3 particles with the Coulomb repulsion 1/r in a periodic 2D cell

3 identical classical particles lie in a periodic cell of area 3, which is a 1 : 3 rectangle. They and their images interact by v(r) = 1/r, in a uniform neutralizing background. Enclose e₀, the least value of the energy per particle e.

Bounds, including those on the frustration, are rounded outwards (lower ones down, upper ones up). Gaps come from the printed bounds.

The edges are 1, 3, and the wave exp(2πik·x) with indices (n₁ n₂) has k² = q/9, where q = 9n₁² + n₂². Take Ewald's split v = s + w with s = erfc(√π r)/r, and let a hat denote the Fourier transform. Then e = b + ½ Σ s(r) + ½ Σ m ŵ(k). The first sum is over a particle's partners and images, averaged over particles, and the second over k ≠ 0, with m = |Σ exp(2πik·x)|²/9. The constant is b = [−ŝ(0) − w(0)]/2 = −2. Both sums are nonnegative, and a particle's own images give 0.01219, so e₀ ≥ −1.9879.

A Bravais lattice fits if its reciprocal basis has integer indices with determinant ±3. The best found are:
basis | q | first three r (partners) | ½ Σ s | ½ Σ m ŵ | e, at most
(0 3) (1 1) | 9, 10 | 1 (2), 1.054 (2), 1.202 (2) | 0.02218 | 0.02218 | −1.95564
(1 0) (0 3) | 9, 9 | 1 (4), 1.414 (4), 2 (4) | 0.024934 | 0.024934 | −1.95013
(0 1) (3 0) | 1, 81 | 0.333 (2), 0.667 (2), 1 (2) | 1.37 | 1.37 | 0.74
None of 303 numerical descents beats the first.

Following Delsarte and Yudin, move a function g(x) = Σ g_k cos(2πk·x)/3 from the first sum to the second. Both stay nonnegative if g lies below s summed over images and g_k ≥ −ŵ(k), and the bound rises by [g₀ − g(0)]/2. Linear programs find g, and Taylor bounds on boxes prove the inequality. Gaps are relative to the 0.0444 between b and the upper bound. Unused waves have g_k = 0, so their ½ Σ m ŵ is dropped, which is listed for the best trial on the same scale. The relaxed (dual) optimum can give an unused wave an impossible m ≤ −0.002, and the first with k² < 5.5 is named.
q up to | waves | lower bound | gap | dropped | violated | seconds
1 | 2 | −1.9788 | 52% | 50% | m(1 0) = −0.32 | 0.1
4 | 4 | −1.9788 | 52% | 50% | m(1 0) = −0.33 | 0.1
10 | 12 | −1.95814 | 5.6% | 4.9% | m(1 3) = −0.0027 | 0.1
18 | 22 | −1.95581 | 0.38% | under 0.1% | m(1 6) = −0.0033 | 0.1
25 | 28 | −1.95579 | 0.34% | under 0.1% | m(1 6) = −0.0039 | 0.09
45 | 52 | −1.95577 | 0.29% | under 0.1% | – | 0.09
So −1.95577 ≤ e₀ ≤ −1.95564.

Some waves of the best certificate, with m averaged over those related by symmetry (uncertified; 0 means zero within the solvers' tolerance):
indices | number | q | k | ŵ | ŵ + g_k | m, relaxed | m, trial
(0 1) | 2 | 1 | 0.333 | 1.21 | 0.984 | 0 | 0
(0 2) | 2 | 4 | 0.667 | 0.142 | 0 | 0.00064 | 0
(0 3) | 2 | 9 | 1.000 | 0.0122 | 0 | 0.998 | 1
(1 0) | 2 | 9 | 1.000 | 0.0122 | 0 | 0.0039 | 0
(1 1) | 4 | 10 | 1.054 | 0.00781 | 0 | 0.49 | 0.50
(1 2) | 4 | 13 | 1.202 | 0.00216 | 0 | 0.52 | 0.50
(0 4) | 2 | 16 | 1.333 | 0.000623 | 0 | 0.0014 | 0
(1 3) | 4 | 18 | 1.414 | 0.000278 | 0 | 0.0029 | 0
(0 5) | 2 | 25 | 1.667 | 1.77×10⁻⁵ | 0 | 0.0030 | 0

The infinite triangular crystal has e = −1.960516. This cell provably frustrates it, by between 0.00474 and 0.00488 per particle.